Raising a lower bound with T1 and T2 operators, a few at a time: one C–C π bond and one C–O π bond of methyl vinyl ketone with its H6–C1–C2–C3 dihedral at 88°

Methyl vinyl ketone (C₄H₆O, SMILES C=CC(C)=O, with its heavy atoms numbered from the left), turned about its C1–C2 bond so that the dihedral H6–C1–C2–C3 is 88° (from 0°). Bond lengths in Å: C1–C2 1.33; C3–O 1.21. We keep 4 electrons in 4 atom-centred combinations of RHF/6-31G* orbitals, and freeze the other 34. They are 1 = p(C1), 2 = p(C2), 3 = p(C3), 4 = p(O).

Let a_p and b_p remove an up and a down electron from orbital p, and E_pq = a_p†a_q + b_p†b_q. Then H = Σ h_pq E_pq + ½ Σ (pq|rs) (E_pq E_rs − δ_qr E_ps) is defined by these rounded integrals, with h_pq = h_qp and (pq|rs) = (qp|rs) = (rs|pq). Any others are set to zero. That can drop small repulsion integrals, apart from their mean field, which we add to h. With that and the rounding, this H is only a model of the active space. Energies are in millihartree.
h11 = −1013, h22 = −1200, h33 = −1249, h44 = −1475, h12 = −73, h13 = 3, h14 = −6, h23 = −125, h24 = 13, h34 = −174
(11|11) = 607, (11|22) = 332, (11|33) = 210, (11|44) = 187, (22|22) = 601, (22|33) = 315, (22|44) = 215, (33|33) = 648, (33|44) = 379, (44|44) = 800
(12|12) = 4, (23|23) = 4, (34|34) = 7
(11|12) = −13, (11|14) = 3, (22|12) = −12, (22|23) = −4, (22|24) = 6, (22|34) = −6, (33|12) = −2, (33|23) = −10, (33|34) = −6, (44|13) = −2, (44|14) = 3, (44|23) = −7, (44|24) = 6, (44|34) = −10

E₀ is the lowest energy of this finite-basis H for N↑ = 2 up and N↓ = 2 down electrons. Write u_p = a_p†a_p and d_p = b_p†b_p for the occupations. ⟨H⟩ is linear in the moments, the expectation values of normal-ordered products, which make up the reduced density matrices (RDMs). As H is real, we can take the state to be real, so that a product and its adjoint have the same moment. We also average every state over exchanging up and down, so that ⟨d1⟩ = ⟨u1⟩ and so on. Minimizing ⟨H⟩ over all values of the moments that meet a chosen set of necessary conditions is a semidefinite program, and gives a lower bound (the variational 2-RDM method, or bootstrap).

The N-representability conditions that we impose are:
- Sum rules: ⟨(N↑ − 2)X⟩ = ⟨(N↓ − 2)X⟩ = 0, where X is 1, a_p†a_q or b_p†b_q.
- The square O†O has ⟨O†O⟩ ≥ 0 for every real combination O of the operators in a chosen basis, so that their moment matrix ⟨A†B⟩ is positive semidefinite. It has a block for each way of changing N↑ and N↓, up to exchanging them: a†a (with b†b and 1), a†b, aa, ba, a†a†, a†b†, a and a†. Complete blocks give the P (pair), Q (hole pair) and G (particle–hole) conditions.

For a cubic operator O, the three-body terms cancel in the anticommutator {O†, O} = O†O + OO†, which we take as its square. So ⟨{O†, O}⟩ ≥ 0 is one more condition on the same moments (Erdahl). Cubic operators in the basis get blocks of their own, with entries ⟨{A†, B}⟩. The blocks are a†aa (with b†ba) and b†aa, which if complete give the T2 condition, and aaa and baa, which give T1. As in the T2′ condition, block a†aa can also take linear operators L′ and L″, through ⟨(O + L′)†(O + L′) + (O + L″)(O + L″)†⟩ ≥ 0.

This H is small enough to diagonalize, so we do that first. To make a trial state, we take the main kets of the exact lowest state, and optimize and round their amplitudes. This trial state, which we don't normalize, gives an upper bound. In its kets, pq creates the singlet pair a_p†b_q† + a_q†b_p†, and pp creates a_p†b_p†.
ψ = 200|12 44⟩ + 169|22 44⟩ + 165|12 34⟩ + 131|22 34⟩ + 78|13 44⟩ + 74|23 44⟩ + 73|12 33⟩ − 71|14 33⟩ + 67|11 34⟩ + 65|11 44⟩ − 51|24 33⟩ + 49|22 33⟩ − 42|14 22⟩ − 34|14 23⟩ + 29|11 33⟩ + 19|33 44⟩ + 15|11 24⟩ − 13|13 22⟩ + 5|11 23⟩
Its energy is U ≈ −3714.639, and its correlation energy, counted from the determinant of its most occupied natural orbitals, is 58. The orbitals hold 0.81, 1.09, 0.75 and 1.35 electrons. By the gap we mean U minus the lower bound, and by a gain or loss a rise or fall of the lower bound. We also use E₀ to judge our progress and decide when to stop.

We start with every linear and quadratic operator in the basis. The bound is then −3717.421.

At each step we look for single operators or small groups that would rule out the current minimizer, and shortlist them, mainly by cheap estimates that use ψ. We try each candidate by solving again, and keep the one that raises the bound most per operator. Those that we show or work through are picked afterwards: the winner, and a sample that favours large gains and violations. Choices are made before rounding, and ties or very near ties are broken arbitrarily. Gains, losses and computed bounds follow from the rounded gaps, so a very small gain or loss shows as zero. Moments, matrix entries, weights and other diagnostics are each rounded from unrounded values, so they can disagree in the last digits, or show as zero when small. Numbers are computed in floating point unless they are called proved. Proved bounds are rounded outwards, and the windows between them come from the printed numbers, as do percentages. By the minimizer we mean the optimal moments, taken near their analytic centre if they aren't unique.

The dual solution is a certificate: it writes ⟨H⟩ as the bound plus nonnegative terms, such as weighted squares. A term's slack is its value in ψ, so the slacks add up to the gap and show where the bound, or ψ, falls short. In a tight certificate, an operator's square can therefore have a large weight only if the operator nearly annihilates ψ. A certificate's split into squares isn't unique, so squares that we quote in different places can come from different splits. In tables, O combines the new operators, and perhaps some already in the basis, so that its square has a negative average at the minimizer.

Step 1. The gap is 2.782. We try 16 candidates, and show 6.
add | O | ⟨{O†, O}⟩ | in ψ | gain
b1†a2a1, b2†a3a1, b3†a2a1, b3†a3a2, b4†a3a1 | b3†a2a1 + 0.7 b1†a2a1 + 0.5 b2†a3a1 + 0.3 b4†a3a1 + 0.2 b3†a3a2 | −0.0047 | 0.0015 | 0.790
b1†a2a1, b3†a2a1, b4†a3a1 | b3†a2a1 + 0.36 b4†a3a1 − 0.15 b1†a2a1 | −0.00041 | 0.0020 | 0.023
b4†a3a2, b4†a4a2, b4†a4a3 | b4†a4a3 − 0.5 b4†a3a2 − 0.23 b4†a4a2 | −0.00041 | 0.0021 | 0.006
b3a4a1, b2a4a2, b4a4a2, b1a4a3, b3a4a3 | b3a4a3 + 0.7 b1a4a3 − 0.5 b2a4a2 − 0.3 b4a4a2 + 0.2 b3a4a1 | −0.0047 | 0.0015 | 0.790
b1a3a2, b2a3a2, b2a4a2, b3a4a2, b3a4a3 | b3a4a3 + 0.7 b2a3a2 − 0.7 b2a4a2 + 0.4 b1a3a2 − 0.3 b3a4a2 | −0.010 | 0.0069 | 0.519
b2a4a2, b4a4a2, b1a4a3, b3a4a3 | b3a4a3 − 0.3 b4a4a2 + 0.3 b1a4a3 − 0.2 b2a4a2 | −0.0020 | 0.0015 | 0.583
We keep b1†a2a1, b2†a3a1, b3†a2a1, b3†a3a2 and b4†a3a1. The new certificate has b3†a3a2 in the square of b3†a2a1 + 0.41 b1†a2a1 + 0.32 b2†a3a1 + 0.08 b3†a3a2 + …, with weight 319.

Step 2. The gap is 1.992. We try 23 candidates, and show 9.
The minimizer has ⟨u2d3⟩ = 0.2137 (0.2118 in ψ) and ⟨u1d3⟩ = 0.1453 (0.1443 in ψ). For A = b3†a2a1, B = b4†a3a1, C = b1†a2a1 and D = b4†a4a3,
⟨{A†, A}⟩ = ⟨u3⟩ + ⟨u1u2⟩ − ⟨u1d3⟩ − ⟨u2d3⟩ = 0.02713
⟨{A†, B}⟩ = −⟨a2†b4†b3a3⟩ = −0.07667, ⟨{B†, B}⟩ = ⟨u4⟩ + ⟨u1u3⟩ − ⟨u1d4⟩ − ⟨u3d4⟩ = 0.2354
⟨{A†, C}⟩ = ⟨a1†a3⟩ − ⟨d1a1†a3⟩ − ⟨d2a1†a3⟩ = −0.00518, ⟨{B†, C}⟩ = −⟨a1†b3†b2a4⟩ = 0.0382, ⟨{C†, C}⟩ = ⟨u1⟩ + ⟨u1u2⟩ − ⟨u1d1⟩ − ⟨u1d2⟩ = 0.0454
⟨{A†, D}⟩ = 0, ⟨{B†, D}⟩ = −⟨u3a1†a4⟩ + ⟨d4a1†a4⟩ = −0.0181, ⟨{C†, D}⟩ = 0, ⟨{D†, D}⟩ = ⟨u4⟩ + ⟨u3u4⟩ − ⟨u3d4⟩ − ⟨u4d4⟩ = 0.0362
So O = A + 0.37B − 0.2C + 0.2D has ⟨{O†, O}⟩ = −0.00038, against 0.00030 in ψ.
Adding b4†a4a3 gains 0.116.
Other candidates:
add | O | ⟨{O†, O}⟩ | in ψ | gain
b1†a4a1, b2†a4a1 | b3†a2a1 + 0.3 b2†a3a1 + 0.3 b4†a3a1 + 0.2 b2†a4a1 + 0.12 b1†a4a1 | −0.0016 | 0.0016 | 0.420
b1†a4a1, b2†a4a1, b3†a3a1, b4†a2a1 | b4†a2a1 + 0.6 b2†a4a1 + 0.44 b3†a3a1 + 0.4 b2†a3a1 + 0.3 b1†a4a1 | −0.0060 | 0.0049 | 0.912
b1†a4a2, b2†a4a1, b3†a3a1 | b2†a4a1 + 0.9 b3†a2a1 + 0.5 b1†a4a2 + 0.4 b2†a3a1 + 0.3 b3†a3a1 | −0.0074 | 0.0037 | 0.656
b2†a4a1 | b3†a2a1 + 0.3 b4†a3a1 + 0.13 b2†a3a1 + 0.08 b2†a4a1 | −0.00025 | 0.0014 | 0.105
b3†a3a1 | b3†a2a1 + 0.35 b4†a3a1 + 0.1 b2†a3a1 − 0.05 b3†a3a1 | −0.00026 | 0.00081 | 0.100
b3†a4a2 | b3†a2a1 + 0.37 b4†a3a1 + 0.14 b2†a3a1 − 0.08 b3†a4a2 + 0.07 b3†a3a2 | −0.00051 | 0.00075 | 0.115
b3†a4a3 | b3†a2a1 + 0.4 b4†a3a1 − 0.3 b3†a4a3 + 0.15 b3†a3a2 + 0.1 b2†a3a1 | −0.00042 | 0.0014 | 0.106
b4†a4a1 | b3†a2a1 + 0.4 b4†a3a1 + 0.1 b2†a3a1 + 0.09 b4†a4a1 + 0.06 b3†a3a2 | −0.00034 | 0.00091 | 0.081
We keep b1†a4a1, b2†a4a1, b3†a3a1 and b4†a2a1. The new certificate has b3†a3a1 in the square of b4†a2a1 + 0.28 b3†a3a1 + 0.25 b2†a4a1 + 0.14 b3†a2a1 + 0.12 b2†a3a1 + …, with weight 272, and its cross terms with b3†a3a1 supply all of the coefficient −40 of ⟨d3a2†a3⟩ in ⟨H⟩.

Step 3. The gap is 1.080. We try 22 candidates, and show 10.
Slack in each block or other part of the certificate, leaving out any that rounds to zero: a†a 0.52, a†b 0.13, aa 0.02, ba 0.04, a†a† 0.02, a†b† 0.13, b†aa 0.22.
(a) The minimizer has ⟨u2u3⟩ = 0.152 (0.157 in ψ) and ⟨d1a3†a4⟩ = 0.1539 (0.1560 in ψ; coefficient 0 in ⟨H⟩). For A = b1†a2a1, B = b1†a3a2 and C = b1†a4a2,
⟨{A†, A}⟩ = ⟨u1⟩ + ⟨u1u2⟩ − ⟨u1d1⟩ − ⟨u1d2⟩ = 0.0430
⟨{A†, B}⟩ = ⟨d1a1†a3⟩ − ⟨u2a1†a3⟩ = 0.0519, ⟨{B†, B}⟩ = ⟨u1⟩ − ⟨u1d2⟩ − ⟨u1d3⟩ + ⟨u2u3⟩ = 0.0843
⟨{A†, C}⟩ = ⟨d1a1†a4⟩ − ⟨u2a1†a4⟩ = 0.0110, ⟨{B†, C}⟩ = −⟨d1a3†a4⟩ + ⟨u2a3†a4⟩ = 0.0756, ⟨{C†, C}⟩ = ⟨u1⟩ − ⟨u1d2⟩ − ⟨u1d4⟩ + ⟨u2u4⟩ = 0.167
So O = A − 0.9B + 0.35C has ⟨{O†, O}⟩ = −0.0016, against 0.0030 in ψ.
Adding b1†a3a2 and b1†a4a2 gains 0.373, and separately they gain 0.136 and 0.183.
(b) The minimizer has ⟨d4a2†a3⟩ = 0.1196 (0.1183 in ψ; coefficient −28 in ⟨H⟩, counting every term with this moment) and ⟨a2†b3†b4a3⟩ = 0.0819 (0.0806 in ψ; coefficient 0 in ⟨H⟩). For A = b4†a2a1, B = b4†a3a1, C = b3†a3a1 and D = b4†a3a2,
⟨{A†, A}⟩ = ⟨u4⟩ + ⟨u1u2⟩ − ⟨u1d4⟩ − ⟨u2d4⟩ = 0.03518
⟨{A†, B}⟩ = ⟨u1a2†a3⟩ − ⟨d4a2†a3⟩ = −0.08298, ⟨{B†, B}⟩ = ⟨u4⟩ + ⟨u1u3⟩ − ⟨u1d4⟩ − ⟨u3d4⟩ = 0.2339
⟨{A†, C}⟩ = −⟨a2†b3†b4a3⟩ = −0.08195, ⟨{B†, C}⟩ = ⟨a3†a4⟩ − ⟨d1a3†a4⟩ − ⟨d3a3†a4⟩ = 0.1309, ⟨{C†, C}⟩ = ⟨u3⟩ + ⟨u1u3⟩ − ⟨u1d3⟩ − ⟨u3d3⟩ = 0.314
⟨{A†, D}⟩ = −⟨u2a1†a3⟩ + ⟨d4a1†a3⟩ = 0.06552, ⟨{B†, D}⟩ = ⟨u3a1†a2⟩ − ⟨d4a1†a2⟩ = −0.1349, ⟨{C†, D}⟩ = −⟨a1†b4†b3a2⟩ = −0.1506, ⟨{D†, D}⟩ = ⟨u4⟩ + ⟨u2u3⟩ − ⟨u2d4⟩ − ⟨u3d4⟩ = 0.160
So O = A + 0.23B + 0.11C − 0.1D has ⟨{O†, O}⟩ = −0.00021, against 0.00038 in ψ.
Adding b4†a3a2 gains 0.287.
Gains from other candidates: b1†a3a2, b1†a4a2 and b4†a4a3 → 0.460; b1†a4a3 → 0.071; b2†a2a1 → 0.063; b2†a3a2 → 0.038; b2†a4a2 → 0.082; b2†a4a3 → 0.183; b3†a4a1 → 0.255; b4†a4a2 → 0.025.
We keep b4†a3a2, which takes two electrons from p(C2) and p(C3) and puts one into p(O).

Step 4. The gap is 0.793. We try 22 candidates.
Terms with most slack, taking at most one from each block: the square of u1 + d1 − 0.31 u3 − 0.93 + … with weight 94 has 0.17; the square of a4†b3 + 0.66 a3†b3 − 0.47 a3†b4 − 0.34 a4†b2 + … with weight 229 has 0.09; the square of a4†b4† − 0.36 a3†b3† + 0.26 a2†b2† + 0.06 a1†b3† + … with weight 278 has 0.08.
As a check, we then solve for each operator not yet in block b†aa, with these gains: b1†a3a1 → 0.009; b1†a3a2 → 0.110; b1†a4a2 → 0.056; b1†a4a3 → 0.030; b2†a2a1 → 0.085; b2†a3a2 → 0.030; b2†a4a2 → 0.031; b2†a4a3 → 0.138; b3†a4a1 → 0.270; b3†a4a2 → 0.082; b3†a4a3 → 0.089; b4†a4a1 → 0.090; b4†a4a2 → 0.016; b4†a4a3 → 0.053.
The best of these is also the best of our candidates. We keep b3†a4a1, which takes two electrons from p(C1) and p(O) and puts one into p(C3). To see why b3†a4a1 and b4†a3a1 go together, note that (b3†a4a1)†|12 33⟩ = −(b4†a3a1)†|12 44⟩. These kets have amplitudes 73 and 200 in ψ, so they cancel in the adjoint of b3†a4a1 + 0.36 b4†a3a1. Its square averages to 0.11 in ψ, against 0.16 for b3†a4a1 alone. The new certificate has b3†a4a1 in the square of b3†a2a1 − 0.88 b3†a4a1 − 0.67 b4†a2a1 − 0.61 b4†a3a1 + …, with weight 94.

Step 5. The gap is 0.523. We try 22 candidates, and show 7.
Terms with most slack: the square of u1 + d1 + 0.39 a2†a1 − 1.03 + … with weight 82 has 0.09; the square of a4†b3 + 0.72 a3†b3 − 0.53 a3†b4 − 0.34 a4†b2 + … with weight 215 has 0.09.
The minimizer has ⟨u1u4⟩ = 0.2321 (0.2356 in ψ) and ⟨u1d4⟩ = 0.2955 (0.2939 in ψ). For A = b3†a4a1, B = b4†a3a1, C = b4†a4a1 and D = b2†a3a1,
⟨{A†, A}⟩ = ⟨u3⟩ + ⟨u1u4⟩ − ⟨u1d3⟩ − ⟨u3d4⟩ = 0.15449
⟨{A†, B}⟩ = −⟨a3†b3†b4a4⟩ = −0.11207, ⟨{B†, B}⟩ = ⟨u4⟩ + ⟨u1u3⟩ − ⟨u1d4⟩ − ⟨u3d4⟩ = 0.23019
⟨{A†, C}⟩ = ⟨a3†a4⟩ − ⟨d1a3†a4⟩ − ⟨d4a3†a4⟩ = −0.05303, ⟨{B†, C}⟩ = ⟨u1a3†a4⟩ − ⟨d4a3†a4⟩ = −0.12897, ⟨{C†, C}⟩ = ⟨u4⟩ + ⟨u1u4⟩ − ⟨u1d4⟩ − ⟨u4d4⟩ = 0.2226
⟨{A†, D}⟩ = −⟨a2†b4†b3a3⟩ = −0.0756, ⟨{B†, D}⟩ = ⟨a2†a4⟩ − ⟨d1a2†a4⟩ − ⟨d3a2†a4⟩ = 0.0102, ⟨{C†, D}⟩ = −⟨a2†b4†b3a4⟩ = 0.0303, ⟨{D†, D}⟩ = ⟨u2⟩ + ⟨u1u3⟩ − ⟨u1d2⟩ − ⟨u2d3⟩ = 0.1663
So O = A + 0.87B + 0.7C + 0.3D has ⟨{O†, O}⟩ = −0.00088, against 0.00079 in ψ.
Adding b4†a4a1 gains 0.097.
Other candidates:
add | O | ⟨{O†, O}⟩ | in ψ | gain
b1†a3a2, b4†a4a3 | b1†a3a2 + b2†a3a1 + 0.6 b2†a4a1 + 0.5 b3†a4a1 − 0.4 b4†a4a3 | −0.0022 | 0.0026 | 0.114
b2†a3a2 | b4†a3a1 + 0.96 b3†a4a1 − 0.6 b3†a3a1 − 0.27 b2†a3a2 − 0.24 b1†a4a1 + 0.2 b4†a3a2 | −0.00025 | 0.00036 | 0.090
b2†a4a2 | b3†a2a1 − 0.4 b3†a4a1 − 0.36 b1†a4a1 − 0.36 b2†a4a2 + 0.14 b3†a3a1 − 0.12 b3†a3a2 | −0.00053 | 0.00062 | 0.059
b2†a4a3 | b2†a4a3 − 0.9 b2†a4a1 − 0.9 b3†a2a1 − 0.6 b1†a2a1 − 0.6 b2†a3a1 − 0.25 b3†a3a1 | −0.0025 | 0.0018 | 0.066
b3†a4a3 | b3†a2a1 + 0.6 b3†a4a3 − 0.42 b3†a4a1 − 0.2 b3†a3a2 + 0.14 b3†a3a1 + 0.06 b4†a3a2 | −0.00039 | 0.00090 | 0.103
b1a2a1, b1a4a1, b1a4a3 | b1a2a1 − 0.9 b1a4a1 + 0.7 b1a4a3 | −0.0010 | 0.0021 | 0.004
We keep b3†a4a3, which takes two electrons from p(C3) and p(O) and puts one into p(C3). Note that b3†a4a3|13 44⟩ = b3†a3a2|12 34⟩. These kets have amplitudes 78 and 165 in ψ, so they cancel in b3†a4a3 − 0.47 b3†a3a2. Its square averages to 0.017 in ψ, against 0.040 for b3†a4a3 alone. The new certificate has b3†a4a3 in the square of b3†a4a3 − 0.66 b2†a3a1 − 0.47 b3†a4a1 − 0.43 b3†a3a2 + …, with weight 78.

Step 6. The gap is 0.420. We try 21 candidates, and show 7.
The minimizer has ⟨u1u4⟩ = 0.2324 (0.2356 in ψ) and ⟨u1d4⟩ = 0.2952 (0.2939 in ψ). For A = b3†a4a1, B = b4†a3a1, C = b4†a4a1 and D = b2†a3a1,
⟨{A†, A}⟩ = ⟨u3⟩ + ⟨u1u4⟩ − ⟨u1d3⟩ − ⟨u3d4⟩ = 0.15489
⟨{A†, B}⟩ = −⟨a3†b3†b4a4⟩ = −0.11225, ⟨{B†, B}⟩ = ⟨u4⟩ + ⟨u1u3⟩ − ⟨u1d4⟩ − ⟨u3d4⟩ = 0.23012
⟨{A†, C}⟩ = ⟨a3†a4⟩ − ⟨d1a3†a4⟩ − ⟨d4a3†a4⟩ = −0.05309, ⟨{B†, C}⟩ = ⟨u1a3†a4⟩ − ⟨d4a3†a4⟩ = −0.12842, ⟨{C†, C}⟩ = ⟨u4⟩ + ⟨u1u4⟩ − ⟨u1d4⟩ − ⟨u4d4⟩ = 0.22267
⟨{A†, D}⟩ = −⟨a2†b4†b3a3⟩ = −0.07540, ⟨{B†, D}⟩ = ⟨a2†a4⟩ − ⟨d1a2†a4⟩ − ⟨d3a2†a4⟩ = 0.00997, ⟨{C†, D}⟩ = −⟨a2†b4†b3a4⟩ = 0.03041, ⟨{D†, D}⟩ = ⟨u2⟩ + ⟨u1u3⟩ − ⟨u1d2⟩ − ⟨u2d3⟩ = 0.1665
So O = A + 0.87B + 0.7C + 0.27D has ⟨{O†, O}⟩ = −0.00028, against 0.00069 in ψ.
Adding b4†a4a1 gains 0.076.
Other candidates:
add | O | ⟨{O†, O}⟩ | in ψ | gain
b1†a3a1, b2†a2a1, b4†a4a1 | b2†a2a1 − 0.8 b4†a4a1 − 0.74 b3†a4a1 − 0.74 b4†a3a1 + 0.2 b1†a3a1 | −0.0024 | 0.0010 | 0.190
b1†a3a2 | b3†a2a1 + 0.55 b2†a3a1 + 0.44 b1†a3a2 + 0.34 b4†a3a1 + 0.3 b2†a4a1 + 0.23 b3†a4a1 | −0.00023 | 0.00052 | 0.071
b1†a3a2, b2†a2a1, b4†a4a1 | b2†a2a1 + 0.8 b2†a3a1 + 0.8 b3†a2a1 + 0.6 b1†a3a2 − 0.3 b4†a4a1 | −0.0022 | 0.00075 | 0.236
b1†a4a3 | b1†a2a1 + 0.43 b3†a4a3 + 0.4 b1†a4a3 + 0.33 b2†a3a1 − 0.26 b1†a4a1 + 0.14 b4†a3a2 | −0.000095 | 0.00012 | 0.030
b2†a2a1 | b2†a2a1 − 0.74 b4†a3a1 − 0.7 b3†a4a1 + 0.66 b3†a3a1 − 0.2 b3†a4a3 + 0.1 b1†a4a1 | −0.00080 | 0.00013 | 0.062
b2†a4a3 | b2†a4a3 − 0.8 b1†a2a1 − 0.7 b2†a4a1 − 0.56 b2†a3a1 − 0.34 b3†a4a1 + 0.16 b1†a4a1 | −0.00078 | 0.0012 | 0.073
We keep b1†a3a2, b2†a2a1 and b4†a4a1. Note that (b4†a4a1)†|12 34⟩ = −(b3†a3a1)†|12 34⟩. So this ket of ψ is annihilated by the adjoint of b4†a4a1 + b3†a3a1. Its square averages to 0.030 in ψ, against 0.23 for b4†a4a1 alone. The new certificate has b4†a4a1 in the square of b4†a4a1 + 0.62 b3†a3a1 + 0.39 b4†a3a1 + 0.3 b3†a4a1 + …, with weight 134.

Step 7. The gap is 0.184. We try 12 candidates, and show 6.
Terms with most slack: the square of u1 + d1 − 0.88 u2 − 0.88 d2 + … with weight 22 has 0.034; the square of b3†a2a1 + 0.29 b2†a3a1 − 0.25 b3†a4a1 + 0.21 b2†a4a1 + … with weight 381 has 0.021; the square of b3a3 + 0.59 b2a2 − 0.45 b3a2 − 0.45 b2a3 + … with weight 137 has 0.020.
add | O | ⟨{O†, O}⟩ | in ψ | gain
b1†a3a1 | b1†a3a2 + 0.84 b2†a3a1 − 0.4 b4†a3a1 − 0.3 b4†a4a1 − 0.26 b1†a3a1 + 0.2 b2†a4a1 | −0.00022 | 0.00033 | 0.059
b1†a4a2 | b1†a4a2 + 0.83 b2†a4a1 − 0.51 b1†a4a1 + 0.4 b2†a2a1 + 0.22 b3†a4a1 − 0.22 b4†a4a1 | −0.00033 | 0.00057 | 0.053
b2†a3a2 | b4†a3a1 + 0.97 b3†a4a1 − 0.6 b3†a3a1 − 0.26 b2†a3a2 − 0.24 b1†a4a1 + 0.2 b4†a3a2 | −0.00029 | 0.00037 | 0.064
b2†a4a2 | b1†a4a1 + b2†a4a2 − 0.9 b3†a2a1 + 0.9 b3†a4a3 + 0.4 b3†a4a1 − 0.17 b3†a3a1 | −0.0010 | 0.00067 | 0.036
b2†a4a3 | b3†a3a1 + 0.98 b4†a4a1 + 0.9 b2†a2a1 − 0.5 b2†a4a3 + 0.3 b2†a4a1 − 0.08 b1†a4a1 | −0.00025 | 0.00045 | 0.017
b3a2a1, b2a3a1, b1a3a2 | b3a2a1 − b2a3a1 + b1a3a2 | −0.00022 | 0 | 0.000
We keep b2†a3a2, which takes two electrons from p(C2) and p(C3) and puts one into p(C2).

With 16 operators added, the bound is −3714.759 and the gap is 0.120. We stop here, because little is left to gain in this way.

Gains from completing one block: a†aa → 0.113; b†aa → 0.084; aaa → 0.000; baa → 0.084.
Completing every cubic block would leave a gap of 0.007.

The sum-of-squares certificate for the conditions that we chose, rounded to rational numbers and verified in exact arithmetic, proves E₀ ≥ −3714.760. These are some of its main squares:
weight | operator | slack
424 | b3†a2a1 + 0.41 b2†a3a1 − 0.38 b4†a2a1 + 0.19 b1†a3a2 + … | 0.004
347 | b4†a2a1 + 0.22 b3†a3a1 + 0.18 b4†a3a1 + 0.17 b2†a4a1 + … | 0.001
134 | b4†a4a1 + 0.62 b3†a3a1 + 0.34 b4†a3a1 + 0.26 b3†a4a1 + … | 0.0004
118 | b4†a3a1 + 0.96 b3†a4a1 − 0.65 b3†a3a1 + 0.4 b1†a2a1 + … | 0.002
73 | b1†a2a1 − 0.79 b2†a2a1 + 0.43 b3†a4a3 + 0.25 b2†a3a1 + … | 0.001
62 | b1†a3a2 + 0.76 b3†a4a3 + 0.7 b2†a3a1 + 0.26 b3†a4a1 + … | 0.002
Note that (b1†a3a2)†|11 44⟩ = −(b2†a3a1)†|22 44⟩. These kets have amplitudes 65 and 169 in ψ, so they cancel in the adjoint of b1†a3a2 + 0.38 b2†a3a1. Its square averages to 0.048 in ψ, against 0.089 for b1†a3a2 alone.

With the trial state, we have proved −3714.760 ≤ E₀ ≤ −3714.638, a window of 0.122, or 0.21% of ψ's correlation energy. Our earlier diagonalization gave E₀ ≈ −3714.646, so the lower bound is off by 0.114 and the upper by 0.008.